Classical spins with pseudo-dipolar and single-ion terms on the kagome lattice, with J₁, P₂ and A

The infinite kagome lattice consists of the integer points (x, y) with x and y not both even, with metric R² = x² + xy + y². Each site has a classical unit vector S in three dimensions, and each pair of class 1 has the energy J₁ S·S′ and each pair of class 2 has the energy P₂(n·S)(n·S′). For the separation (x, y) from S to S′, n is the shortest integer vector along (x + y, −x, −y). Each site adds A(S_x + S_y + S_z)².

class | R² | example | pairs per site
1 | 1 | (1,0) to (0,1) | 2
2 | 3 | (−1,0) to (0,1) | 2

Bound the ground-state energy per site, E₀, for (J₁, P₂, A) = (4, 2, 1), (1, −2, 1), (−3, 2, 2) and (−3, −2, 3).

Decimal bounds are rounded outwards (lower ones down, upper ones up). Gaps come from the printed bounds.

The Luttinger–Tisza method relaxes |S| = 1 on every site to ⟨|S|²⟩ = 1 on average. The energy is then a quadratic form in Fourier modes, so E₀ ≥ min λ(k), where λ is the lowest eigenvalue of Λ = ½ Σ M e^(ik·r), summed over the separations r from one sublattice to another, with M the matrix of a bond S·MS′ (and twice the single-ion matrix at r = 0). Here k·r = ux + vy, and the sublattices are those of (0,1), (1,0) and (1,1). The nonzero upper entries are
Λ(1x,1x) = Λ(1x,1y) = Λ(1x,1z) = Λ(1y,1y) = Λ(1y,1z) = Λ(1z,1z) = Λ(2x,2x) = Λ(2x,2y) = Λ(2x,2z) = Λ(2y,2y) = Λ(2y,2z) = Λ(2z,2z) = Λ(3x,3x) = Λ(3x,3y) = Λ(3x,3z) = Λ(3y,3y) = Λ(3y,3z) = Λ(3z,3z) = A
Λ(1x,2x) = J₁ cos(u−v) + 4P₂ cos(u+v)
Λ(1x,2y) = Λ(1x,2z) = Λ(1y,2x) = Λ(1z,2x) = −2P₂ cos(u+v)
Λ(1x,3x) = Λ(1y,3y) = J₁ cos u + P₂ cos(u−2v)
Λ(1x,3y) = Λ(1y,3x) = P₂ cos(u−2v)
Λ(1x,3z) = Λ(1y,3z) = Λ(1z,3x) = Λ(1z,3y) = −2P₂ cos(u−2v)
Λ(1y,2y) = Λ(1z,2z) = J₁ cos(u−v) + P₂ cos(u+v)
Λ(1y,2z) = Λ(1z,2y) = P₂ cos(u+v)
Λ(1z,3z) = J₁ cos u + 4P₂ cos(u−2v)
Λ(2x,3x) = Λ(2z,3z) = J₁ cos v + P₂ cos(2u−v)
Λ(2x,3y) = Λ(2y,3x) = Λ(2y,3z) = Λ(2z,3y) = −2P₂ cos(2u−v)
Λ(2x,3z) = Λ(2z,3x) = P₂ cos(2u−v)
Λ(2y,3y) = J₁ cos v + 4P₂ cos(2u−v)

Symmetric points of the zone, with some exact eigenvalues, are:
k₁ = (0°, 0°): −J₁ − 9P₂, 3P₂ − J₁, 3A − J₁ (×2), 2J₁ + 3A, and four more
k₂ = (90°, 0°): J₁ − 6P₂, −J₁, 0 (×2), J₁, 3A − J₁, 3A, J₁ + 3A, 6P₂ − J₁
k₃ = (−60°, 60°): (J₁ − 18P₂)/2, 3A − J₁, (J₁ + 6P₂)/2, (J₁ + 6A)/2 (×2), and four more

For (4, 2, 1), the largest singular value of M is 4 in class 1 and 12 in class 2, and the single-ion term is at least 0, so term by term E₀ ≥ −2·4 − 2·12 = −32.
In floating point, λ = −22, −8, −16 at the symmetric points. The least found is −22, at k₁. A grid of N steps along each reciprocal period misses at most B(2π/N)²/8, where B sums bounds on Λ's second derivatives in those phases. With B = 38, the grids N = 8, 64, 8192 (refined only where needed, in interval arithmetic) each have the least λ = −22, and so prove E₀ ≥ −25.0, −22.046, −22.0001, in 0.2 s.
Coplanar spins with periods (2,0), (0,2), pointing along [−1,1,0] at (1,0); [1,0,−1] at (0,1); [0,−1,1] at (1,1), have energies per site, coupling by coupling, of (−4, −18, 0) and E = −22. So −22.0001 ≤ E₀ ≤ −22. Relative to the size of the upper bound, the gaps were 45% (terms) and 0.00045% (Luttinger–Tisza, all from the grid and rounding).

For (1, −2, 1), the largest singular value of M is 1 in class 1 and 12 in class 2, and the single-ion term is at least 0, so term by term E₀ ≥ −2·1 − 2·12 = −26.
Here λ = −12.1047, −13, −14.6983 at the symmetric points. The least found is −14.7009, at k = (119.3°, 58.7°). With B = 73/2, the grids N = 8, 64, 8192 have the least λ = −14.4511, −14.6924, −14.7009, and so prove E₀ ≥ −17.3, −14.737, −14.7010, in 0.3 s. The eigenvector there would need |S|² in about the ratio 0.37 : 1 : 1 on the sublattices.
Coplanar spins, optimized in the 9-site cell with periods (2,2), (−2,4) (directions not listed), have energies (−0.9556, −13.1912, 0.00000008) and E ≤ −14.1467. So −14.7010 ≤ E₀ ≤ −14.1467. The gaps were 84% (terms) and 3.9% (Luttinger–Tisza).

For (−3, 2, 2), the largest singular value of M is 3 in class 1 and 12 in class 2, and the single-ion term is at least 0, so term by term E₀ ≥ −2·3 − 2·12 = −30.
Here λ = −15, −15, −39/2 at the symmetric points. The least found is −39/2, at k₃. With B = 75/2, the grids N = 8, 64, 8192 have the least λ = −18.6912, −19.4859, −19.5000, and so prove E₀ ≥ −21.6, −19.532, −19.5001, in 0.1 s.
Coplanar spins with periods (2,2), (−2,4), pointing along [−1,1,0] at (1,0); [−1,0,1] at (0,1), (0,3); [0,1,−1] at (1,1), (3,1); [1,−1,0] at (3,0), (1,2); [1,0,−1] at (2,1); [0,−1,1] at (1,3), have energies (−1, −18, 0) and E = −19. So −19.5001 ≤ E₀ ≤ −19. The gaps were 58% (terms) and 2.6% (Luttinger–Tisza).

For (−3, −2, 3), the largest singular value of M is 3 in class 1 and 12 in class 2, and the single-ion term is at least 0, so term by term E₀ ≥ −2·3 − 2·12 = −30.
Here λ = −19.2733, −9, −11.2812 at the symmetric points. The least found is −19.2733, at k₁. With B = 75/2, the grids N = 8, 64, 8192 each have the least λ = −19.27329, and so prove E₀ ≥ −22.2, −19.319, −19.2733, in 0.1 s.
Nearly coplanar spins with periods (2,0), (0,2), pointing along [−38,55,−17] at (1,0); [−816,1633,−816] at (0,1); [−17,55,−38] at (1,1), have energies (−5.72084, −13.02693, 0.0000003) and E ≤ −18.7477. So −19.2733 ≤ E₀ ≤ −18.7477. The gaps were 60% (terms) and 2.8% (Luttinger–Tisza).